Which excitation classes a density-matrix bound needs: H₂CNNC with N1–N2 at 2.2 Å, (6e, 6o)

The model geometry is planar Cs, with these bond lengths in Å: C1–N1 1.24; N1–N2 1.32; C2–N2 1.18; C1–H1 1.09; C1–H2 1.09. Angles: N1–N2–C2 180°, N2–N1–C1 122°, H1–C1–N1 123°, H2–C1–N1 118°. Dihedral: N2–N1–C1–H1 0°. From there N1–N2 is set to 2.2 Å, the pieces moving rigidly. H is the Coulomb Hamiltonian of 6 electrons in the 6 natural orbitals of a ¹A′ CASSCF/cc-pVDZ solution, with 11 inner orbitals (10 a′, 1 a″) kept full. This finite model is defined by its integrals in double precision, and its lower bounds say nothing about the continuum.

Orbitals (Cs labels; main atomic weights):
1 (a′): σ(C1–N1); N1 2p 53%, C1 2p 32%
2 (a″): π(C1–N1); N1 2p 56%, C1 2p 44%
3 (a′): σ(N1–N2); N2 2p 40%, N1 2p 37%
4 (a′): σ*(N1–N2); N1 2p 57%, N2 2p 21%
5 (a″): π*(C1–N1); C1 2p 55%, N1 2p 43%
6 (a′): σ*(C1–N1); C1 2p 30%, N1 2p 26%, C1 2s 24%

The determinant Φ with occupations |222000⟩ lies at −185.5516 hartree. E is H's lowest singlet eigenvalue, in millihartree (mEh) from there, and −E will be called the correlation energy. If operators are sorted by whether each index is filled or empty in Φ, which classes tighten the lower bound?

Energy bounds are rounded outwards (lower ones down, upper ones up). The gaps and percentages that follow come from the printed numbers.

⟨H⟩ is linear in the one- and two-electron density matrices (the moments), so its minimum under conditions that every state obeys is a lower bound, here certified in interval arithmetic. The minimizing moments are called the optimum. With annihilators a, occupations n = a†a and their total N, ⟨B†B⟩ ≥ 0 for any linear combination B of monomials aa (D), a†a† (Q) or a†a (G). For aaa (T1) or a†aa (T2), the three-electron terms cancel in ⟨B†B + BB†⟩ ≥ 0. The moments are spin-invariant, and obey the sum rules ⟨X(N − 6)⟩ = ⟨XS_z⟩ = 0 for X = 1 or a†a.

Full CI (95 ¹A′ functions) gives a state Ψ with the leading weights |222000⟩ 0.846, |220200⟩ 0.107, |202020⟩ 0.024, |112011⟩ 0.0083, |211110⟩ 0.0043, |200220⟩ 0.0033 and occupations 1.982, 1.929, 1.770, 0.231, 0.070, 0.018. Ψ proves E ≤ −139.680 and is numerically exact, so a lower bound's gap to that is its own slack. DQG gives E ≥ −146.11 in 0.1 s, a gap of 6.43 mEh, or 4.6% of the correlation energy.

Write o for an annihilator on the filled orbitals 1, 2 and 3, and v for one on the empty 4, 5 and 6. The column Φ has ⟨B†B⟩, or ⟨B†B + BB†⟩, in Φ for a monomial B on distinct spin orbitals. Moments are uncertified. Barring one class of monomials from the B of DQG gives:
class | monomials | Φ | E ≥ without it | factor on the gap
oo (D) | C(6,2) = 15 | 1 | −149.31 | ×1.50
ov (D) | 6×6 = 36 | 0 | −147.55 | ×1.22
vv (D) | C(6,2) = 15 | 0 | −149.65 | ×1.55
o†o† (Q) | C(6,2) = 15 | 0 | −151.89 | ×1.90
o†v† (Q) | 6×6 = 36 | 0 | −147.61 | ×1.23
v†v† (Q) | C(6,2) = 15 | 1 | −151.72 | ×1.87
o†o (G) | 6×6 = 36 | 0 | −157.19 | ×2.72
o†v (G) | 6×6 = 36 | 0 | −456 | ×49.2
v†o (G) | 6×6 = 36 | 1 | −456 | ×49.2
v†v (G) | 6×6 = 36 | 0 | −161.9 | ×3.46

Without vv, the optimum violates D, for example on orbitals 3 [σ(N1–N2)], 4 [σ*(N1–N2)] and 6 [σ*(C1–N1)]. Take B₁ = a₃↓a₃↑, B₂ = a₄↓a₄↑ and B₃ = a₆↓a₆↑.
rounded mean of | Ψ | optimum
B₁†B₁ = n₃↑n₃↓ | 0.882 | 0.881
B₂†B₂ = n₄↑n₄↓ | 0.113 | 0.117
B₃†B₃ = n₆↑n₆↓ | 0.004 | 0.005
B₁†B₂ = a†₃↑a†₃↓a₄↓a₄↑ | −0.314 | −0.318
B₁†B₃ = a†₃↑a†₃↓a₆↓a₆↑ | −0.001 | −0.018
B₂†B₃ = a†₄↑a†₄↓a₆↓a₆↑ | 0.001 | −0.017
For B = B₁ + 2B₂ + 2B₃, the last column gives ⟨B†B⟩ = 0.881 + 4×0.117 + 4×0.005 − 4×0.318 − 4×0.018 − 8×0.017 = −0.111, against 0.098 in Ψ.

Without o†o†, the optimum violates Q, for example on orbitals 3 [σ(N1–N2)] and 4 [σ*(N1–N2)]. Take B₁ = a†₄↑a†₄↓ and B₂ = a†₃↑a†₃↓.
rounded mean of | Ψ | optimum
B₁†B₁ = (1−n₄↑)(1−n₄↓) = 1 − n₄↑ − n₄↓ + n₄↑n₄↓ | 0.882 | 0.863
B₂†B₂ = (1−n₃↑)(1−n₃↓) = 1 − n₃↑ − n₃↓ + n₃↑n₃↓ | 0.112 | 0.091
B₁†B₂ = a₄↓a₄↑a†₃↑a†₃↓ = a†₃↑a†₃↓a₄↓a₄↑ | −0.314 | −0.313
In the last column the cross term's size exceeds the Cauchy–Schwarz limit √(0.863×0.091) = 0.280. For B = B₁ + 3B₂, ⟨B†B⟩ = 0.863 + 9×0.091 − 6×0.313 = −0.196, against 0.006 in Ψ.

Without o†v, the optimum violates G, for example on orbitals 2 [π(C1–N1)], 3 [σ(N1–N2)], 4 [σ*(N1–N2)] and 5 [π*(C1–N1)]. Take B₁ = a†₄↑a₃↑, B₂ = a†₃↓a₄↓ and B₃ = a†₂↑a₅↑.
rounded mean of | Ψ | optimum
B₁†B₁ = n₃↑(1−n₄↑) = n₃↑ − n₃↑n₄↑ | 0.884 | 0.856
B₂†B₂ = (1−n₃↓)n₄↓ = n₄↓ − n₃↓n₄↓ | 0.114 | 0.144
B₃†B₃ = (1−n₂↑)n₅↑ = n₅↑ − n₂↑n₅↑ | 0.034 | 0.116
B₁†B₂ = a†₃↑a₄↑a†₃↓a₄↓ = a†₃↑a†₃↓a₄↓a₄↑ | −0.314 | −0.347
B₁†B₃ = a†₃↑a₄↑a†₂↑a₅↑ = −a†₂↑a†₃↑a₅↑a₄↑ | −0.007 | −0.306
B₂†B₃ = a†₄↓a₃↓a†₂↑a₅↑ = −a†₂↑a†₄↓a₅↑a₃↓ | 0.004 | −0.011
For B = B₁ + B₂ + B₃, the last column gives ⟨B†B⟩ = 0.856 + 0.144 + 0.116 − 2×0.347 − 2×0.306 − 2×0.011 = −0.212, against 0.398 in Ψ.

Now add one three-index class to DQG. An eigenvalue is the least value of a condition's mean square over B with coefficients of norm 1, here at the DQG optimum (– if above −10⁻⁵).
class | monomials | Φ | eigenvalue | E ≥ | gap closed
ooo (T1) | C(6,3) = 20 | 1 | – | −146.11 | 0%
oov (T1) | C(6,2)×6 = 90 | 0 | −0.0063 | −143.43 | 42%
ovv (T1) | 6×C(6,2) = 90 | 0 | −0.0059 | −144.19 | 30%
vvv (T1) | C(6,3) = 20 | 1 | – | −146.11 | 0%
o†oo (T2) | 6×C(6,2) = 90 | 0 | −0.0016 | −146.02 | 1.4%
o†ov (T2) | 6×6×6 = 216 | 0 | −0.0066 | −143.70 | 37%
o†vv (T2) | 6×C(6,2) = 90 | 1 | – | −146.11 | 0%
v†oo (T2) | 6×C(6,2) = 90 | 1 | – | −146.11 | 0%
v†ov (T2) | 6×6×6 = 216 | 0 | −0.0062 | −143.88 | 35%
v†vv (T2) | 6×C(6,2) = 90 | 0 | −0.0016 | −145.97 | 2.2%

Within oov, the DQG optimum violates T1, for example on orbitals 2 [π(C1–N1)], 3 [σ(N1–N2)], 4 [σ*(N1–N2)] and 5 [π*(C1–N1)]. Take B₁ = a₅↑a₃↓a₃↑ and B₂ = a₄↑a₃↑a₂↓ (braces are anticommutators).
rounded mean of | Ψ | DQG
{B₁†, B₁} = n₃↑n₃↓n₅↑ + (1−n₃↑)(1−n₃↓)(1−n₅↑) = 1 − n₃↑ − n₃↓ − n₅↑ + n₃↑n₃↓ + n₃↑n₅↑ + n₃↓n₅↑ | 0.1369 | 0.1354
{B₂†, B₂} = n₂↓n₃↑n₄↑ + (1−n₂↓)(1−n₃↑)(1−n₄↑) | 0.0020 | 0.0030
{B₁†, B₂} = −[n₃↑ + (1−n₃↑)]a†₃↓a†₅↑a₄↑a₂↓ = −a†₃↓a†₅↑a₄↑a₂↓ | 0.0143 | 0.0279
In the last column the cross term's size exceeds the Cauchy–Schwarz limit √(0.1354×0.0030) = 0.0202. For B = B₁ − 4B₂, ⟨B†B + BB†⟩ = 0.1354 + 16×0.0030 − 8×0.0279 = −0.0398, against 0.0545 in Ψ. Alone, this 2×2 block gives E ≥ −145.90, closing 3.3% of the gap.

Two classes in the same B also bring their cross terms. The best six of the 21 pairs within T1 or T2:
pair | their separate shares | E ≥ | gap closed
oov with ovv | 42% and 30% | −142.12 | 62%
o†ov with v†ov | 37% and 35% | −142.21 | 61%
o†ov with v†vv | 37% and 2.2% | −142.37 | 58%
o†oo with v†ov | 1.4% and 35% | −142.43 | 57%
o†vv with v†ov | 0% and 35% | −143.02 | 48%
oov with vvv | 42% and 0% | −143.05 | 48%

Across o†ov and v†vv, the DQG optimum violates T2, for example on orbitals 2 [π(C1–N1)], 3 [σ(N1–N2)], 4 [σ*(N1–N2)] and 5 [π*(C1–N1)]. Take B₁ = a†₅↓a₄↓a₄↑ and B₂ = a†₂↑a₄↑a₃↑.
rounded mean of | Ψ | DQG
{B₁†, B₁} = n₄↑n₄↓(1−n₅↓) + (1−n₄↑)(1−n₄↓)n₅↓ = n₅↓ + n₄↑n₄↓ − n₄↑n₅↓ − n₄↓n₅↓ | 0.137 | 0.137
{B₂†, B₂} = (1−n₂↑)n₃↑n₄↑ + n₂↑(1−n₃↑)(1−n₄↑) | 0.002 | 0.002
{B₁†, B₂} = −[n₄↑ + (1−n₄↑)]a†₂↑a†₄↓a₅↓a₃↑ = −a†₂↑a†₄↓a₅↓a₃↑ | 0.014 | 0.028
In the last column the cross term's size exceeds the Cauchy–Schwarz limit √(0.137×0.002) = 0.017. For B = B₁ − 4B₂, ⟨B†B + BB†⟩ = 0.137 + 16×0.002 − 8×0.028 = −0.055, against 0.057 in Ψ. Alone, this 2×2 block gives E ≥ −145.61, closing 7.8% of the gap.

Across o†oo and v†ov, the DQG optimum violates T2, for example on orbitals 2 [π(C1–N1)], 3 [σ(N1–N2)], 4 [σ*(N1–N2)] and 5 [π*(C1–N1)]. Take B₁ = a†₃↓a₂↓a₂↑ and B₂ = a†₄↑a₅↑a₂↑.
rounded mean of | Ψ | DQG
{B₁†, B₁} = n₂↑n₂↓(1−n₃↓) + (1−n₂↑)(1−n₂↓)n₃↓ = n₃↓ + n₂↑n₂↓ − n₂↑n₃↓ − n₂↓n₃↓ | 0.1328 | 0.1307
{B₂†, B₂} = n₂↑(1−n₄↑)n₅↑ + (1−n₂↑)n₄↑(1−n₅↑) | 0.0024 | 0.0027
{B₁†, B₂} = [n₂↑ + (1−n₂↑)]a†₂↓a†₄↑a₅↑a₃↓ = a†₂↓a†₄↑a₅↑a₃↓ | −0.0143 | −0.0279
In the last column the cross term's size exceeds the Cauchy–Schwarz limit √(0.1307×0.0027) = 0.0188. For B = B₁ + 4B₂, ⟨B†B + BB†⟩ = 0.1307 + 16×0.0027 − 8×0.0279 = −0.0493, against 0.0568 in Ψ. Alone, this 2×2 block gives E ≥ −145.91, closing 3.1% of the gap.

From the best pair, classes are added according to the eigenvalue that they expose at the last optimum.
added | eigenvalue | spin-adapted operators | E ≥ | gap over −E | DQG gap closed | seconds
oov, ovv | −0.0067 | 72 | −142.12 | 1.7% | 62% | 0.1
ooo | −0.0012 | 81 | −141.78 | 1.5% | 67% | 0.1
o†ov | −0.00061 | 162 | −141.71 | 1.5% | 68% | 0.2
v†oo | −0.00041 | 198 | −141.594 | 1.4% | 70% | 0.2
v†vv | −0.00050 | 234 | −141.190 | 1.1% | 77% | 0.2
v†ov | −0.0018 | 315 | −140.473 | 0.57% | 88% | 0.4
o†vv | −0.00056 | 351 | −140.273 | 0.42% | 91% | 0.5
o†oo | −0.00023 | 387 | −140.052 | 0.27% | 94% | 0.6
vvv | not calculated | 396 | −140.052 | 0.27% | 94% | 0.6

With 18% of the operators, oov and ovv bring 66% of what all of T1 and T2 bring.